Is there a gap in a chain of 4 species with biased exchange?

Each site of an infinite chain has the states |0⟩, |1⟩, |2⟩, |3⟩, and H = Σhᵢ, where hᵢ acts on 2 consecutive sites as P₁ + P₂ + P₃ + P₄ + P₅ + (1/4)P₆, with orthogonal projectors on
P₁: 2|01⟩ − 3|10⟩
P₂: |02⟩ − 2|20⟩
P₃: |03⟩ − 3|30⟩
P₄: |13⟩ − 2|31⟩
P₅: |23⟩ − 3|32⟩
P₆: the span of |11⟩, |22⟩
Bound Δ, the infimum of the positive spectrum over all finite defects and domain walls between zero-energy states.

All bounds are rounded outwards (lower ones down, upper ones up). The percentage width comes from the printed bounds, as does the percentage after “at least”, which is rounded down.

The moves conserve the counts N(1), N(2) and N(3). Up to period 3, the repeating patterns on which no term acts are 0, 3 and 12.

Upper bounds. H maps a finite defect in such patterns only to other shapes and positions of it, and any positive level among these is at least Δ (z is the Bloch phase per step, tried at ±1). A search of hundreds of defects for low levels gave these examples:
- …000 3 000… only hops, in steps of 1. On it 10H = 10 − 3z − 3z⁻¹. At z = 1 this is 2/5.
- …000 2 000… only hops, in steps of 1. On it 5H = 5 − 2z − 2z⁻¹. At z = 1 this is 1/5.
- …000 1 000… only hops, in steps of 1. On it 13H = 13 − 6z − 6z⁻¹. At z = 1 this is 1/13.

On 3 sites, h₁+h₂ splits the strings on which it acts into connected classes. Those with the lowest nonzero levels are:
001 010 100: [[4,−6,0], [−6,13,−6], [0,−6,9]]/13, eigenvalues 0, 7/13, 19/13
002 020 200 (and 1 more with this spectrum): [[1,−2,0], [−2,5,−2], [0,−2,4]]/5, eigenvalues 0, 3/5, 7/5
011 101 110: [[29,−24,0], [−24,52,−24], [0,−24,49]]/52, characteristic polynomial 2704x³ − 6760x² + 4325x − 557, eigenvalues 0.172, 0.770, 1.56
021 201 210: [[13,−26,0], [−26,72,−30], [0,−30,45]]/65, characteristic polynomial x(65x² − 130x + 49), eigenvalues 0, (65 − 4√65)/65, (65 + 4√65)/65
022 202 220 (and 1 more with this spectrum): [[9,−8,0], [−8,20,−8], [0,−8,21]]/20, characteristic polynomial 400x³ − 1000x² + 661x − 93, eigenvalues 0.192, 0.804, 1.50
111 (and 1 more with this spectrum): 1/2
112 (and 3 more with this spectrum): 1/4
123 132 312: [[1,−3,0], [−3,11,−4], [0,−4,8]]/10, characteristic polynomial x(50x² − 100x + 41), eigenvalues 0, (10 − 3√2)/10, (10 + 3√2)/10
223 232 322: [[7,−6,0], [−6,20,−6], [0,−6,23]]/20, characteristic polynomial 400x³ − 1000x² + 689x − 107, eigenvalues 0.219, 0.863, 1.42

A short certificate, checked exactly, is M = {h₁,h₂} + ΣᵢΣ_P aᵢ(P) g(P) Pᵢ ≥ 0, where h = Σg(P) P:
projector | g | a₁, a₂ | g − Σa
P₁ | 1 | 0.55, 0.4 | 0.05
P₂ | 1 | 0.65, 0.3 | 0.05
P₃ | 1 | 0.4, 0.55 | 0.05
P₄ | 1 | 0.25, 0.7 | 0.05
P₅ | 1 | 0.2, 0.75 | 0.05
P₆ | 1/4 | 0.07, 0.13 | 0.05
The anticommutators have total weight 1 at distance 1, as in H², and farther terms commute and have products ≥ 0. So the translates of M add up to at most H² − 0.05H, and Δ ≥ 0.05.

Lower bounds. Let εₘ be the least nonzero level of m consecutive terms with open ends. Terms more than 1 apart commute, so their products are ≥ 0, and ‖h‖ ≤ 1. Squaring the block and adding its translates, as Knabe did, then gives Δ ≥ (mεₘ − 1)/(m − 1), which no length below makes positive. More flexibly, a semidefinite program makes Σᵢⱼhᵢhⱼ/(m − |i − j|) − γΣhᵢ/m + Y⊗1 − 1⊗Y ≥ 0 on the block, where Y acts on the excited states of m − 1 terms, within each class of strings that they connect. Over all translates Y cancels and only distant products are missing, so H² ≥ γH and Δ ≥ γ.
m | largest matrix | εₘ ≥ | in the class of | unknowns in Y | γ | seconds
2 | 6 | 0.1717 | 011 | 7 | 0.0660 | 0.05
3 | 12 | 0.1372 | 0011 | 90 | 0.0720 | 0.1
4 | 30 | 0.1157 | 00113 | 905 | 0.0736 | 0.9
5 | 90 | 0.1028 | 000113 | – | not run | 0.2

What mattered at m = 4. Each version of that inequality is limited by a worst block state (uncertified), whose products at distance 0, 1, … add up to about the best γ, in units of its energy. With Y = 0 it has 9, 27, 34, 30% of its energy on successive terms, whereas Y forces equal shares.
version | % of its energy in the leading parts of h | products by distance | γ
Y = 0 | P₆: 55, P₁: 45 | 0.587, −0.595, 0.001, 0.0001 | none
no products beyond distance 1 | P₆: 52, P₁: 44, P₄: 4, the rest: <1 | 0.6121, −0.5429 | 0.0692
full | P₁: 56, P₆: 41, P₄: 3, the rest: <1 | 0.6900, −0.6180, 0.0013, 0.0003 | 0.0736

So 0.0736 ≤ Δ ≤ 1/13, a width of 4.3% of the upper bound. The level ε₅ exceeds Δ by at least 33%.